Two coupled potential curves

(a) A particle on the line with two internal states has H = −d²/dx² + [[V₁, C], [C, V₂]] (ħ²/2m = 1), with V₁ = 4x², V₂ = 9x² − 6x and C = x. Enclose its lowest energy E₀.
(b) As in (a), with V₂ = 9x² − 6x + 1.
(c) As in (a), with V₂ = 9x² − 6x + 2.

Bounds are rounded outwards (lower ones down, upper ones up). Gaps and percentages come from the rounded numbers as printed.

(a) Each channel obeys −d²/dx² ≥ W′ − W² with a W of its own. So with Uᵢ = Vᵢ + Wᵢ′ − Wᵢ², H ≥ E if U₁ > E and (U₁ − E)(U₂ − E) ≥ C² everywhere.

Take W₁ = W₂ = 3x/2 − 1/2, and E = 0. Then
  U₁ − E = 7x²/4 + 3x/2 + 5/4 = (7/4)(x + 3/7)² + 13/14
  U₂ − E = 27x²/4 − 9x/2 + 5/4
  (U₁ − E)(U₂ − E) − C² = 189x⁴/16 + 9x³/4 + 23x²/8 − 15x/4 + 25/16 = (189/16)x²(x + 2/21)² + (9/4)(x − 5/6)² + 29x²/56
so E₀ ≥ 0.

Take W₁ = 3x/2 and W₂ = 3x − 1, and E = 4/3. Then
  U₁ − E = 7x²/4 + 1/6
  U₂ − E = 2/3
  (U₁ − E)(U₂ − E) − C² = x²/6 + 1/9
so E₀ ≥ 4/3 > 1.33.

Upper bound. Put exp(−a(x − bᵢ)²/2) in channel i, with overlap exp(−a(b₁ − b₂)²/4). For a = 8/3, b₁ = 1/6 and b₂ = 1/3, the channels' energies are 4/3 + 3/4 + 1/9 = 79/36 and 4/3 + 27/16 − 1 = 97/48, and their coupling is e^(−1/54)/4. So E₀ ≤ 607/288 − √((25/288)² + e^(−1/27)/16) < 1.85.

So 1.33 ≤ E₀ ≤ 1.85, a gap of 18% of the height above the lower adiabatic curve's minimum (2.85). Numerically (uncertified) E₀ ≈ 1.772. On the same scale the lower bounds 0.00 and 1.33 miss it by 62% and 16%, and the upper by 2.7%.

(b) Take W₁ = W₂ = 3x/2 − 1/4, and E = 1. Then
  U₁ − E = 7x²/4 + 3x/4 + 7/16 = (7/4)(x + 3/14)² + 5/14
  U₂ − E = 27x²/4 − 21x/4 + 23/16
  (U₁ − E)(U₂ − E) − C² = 189x⁴/16 − 33x³/8 + 17x²/32 − 39x/32 + 161/256 = (189/16)(x² − 11x/63 − 1/12)² + (125/112)(x − 7/10)² + 43x²/42
so E₀ ≥ 1.

Take W₁ = 7x/4 and W₂ = 11x/4 − 1, and E = 17/10. Then
  U₁ − E = 15x²/16 + 1/20
  U₂ − E = 23x²/16 − x/2 + 21/20
  (U₁ − E)(U₂ − E) − C² = 345x⁴/256 − 15x³/32 + 9x²/160 − x/40 + 21/400 = (345/256)x²(x − 4/23)² + (1/336)(x − 21/5)² + 967x²/77280
so E₀ ≥ 17/10 = 1.7.

For a = 2, b₁ = 0 and b₂ = 1, the channels' energies are 1 + 1 = 2 and 1 + 9/4 + 4 = 29/4, and their coupling is e^(−1/2)/2. So E₀ ≤ 37/8 − √((21/8)² + 1/(4e)) < 1.983.

So 1.700 ≤ E₀ ≤ 1.983, a gap of 13% of the height above the lower adiabatic curve's minimum (2.12). Numerically (uncertified) E₀ ≈ 1.9397. On the same scale the lower bounds 1.000 and 1.700 miss it by 44% and 11%, and the upper by 2.0%.

(c) Take W₁ = W₂ = 9x/5 − 1/10, and E = 5/3. Then
  U₁ − E = 19x²/25 + 9x/25 + 37/300 = (19/25)(x + 9/38)² + 23/285
  U₂ − E = 144x²/25 − 141x/25 + 637/300
  (U₁ − E)(U₂ − E) − C² = 2736x⁴/625 − 1383x³/625 − 5297x²/7500 + 43x/625 + 23569/90000 = (2736/625)(x² − 461x/1824 − 1/6)² + (81/505)(x − 101/108)² + 115289x²/368448
so E₀ ≥ 5/3 > 1.666.

For a = 2, b₁ = 0 and b₂ = 1, the channels' energies are 1 + 1 = 2 and 1 + 9/4 + 5 = 33/4, and their coupling is e^(−1/2)/2. So E₀ ≤ 41/8 − √((25/8)² + 1/(4e)) < 1.986.

So 1.666 ≤ E₀ ≤ 1.986, a gap of 16% of the height above the lower adiabatic curve's minimum (1.96). Numerically (uncertified) E₀ ≈ 1.9597. On the same scale the lower bound misses it by 15%, and the upper by 1.3%.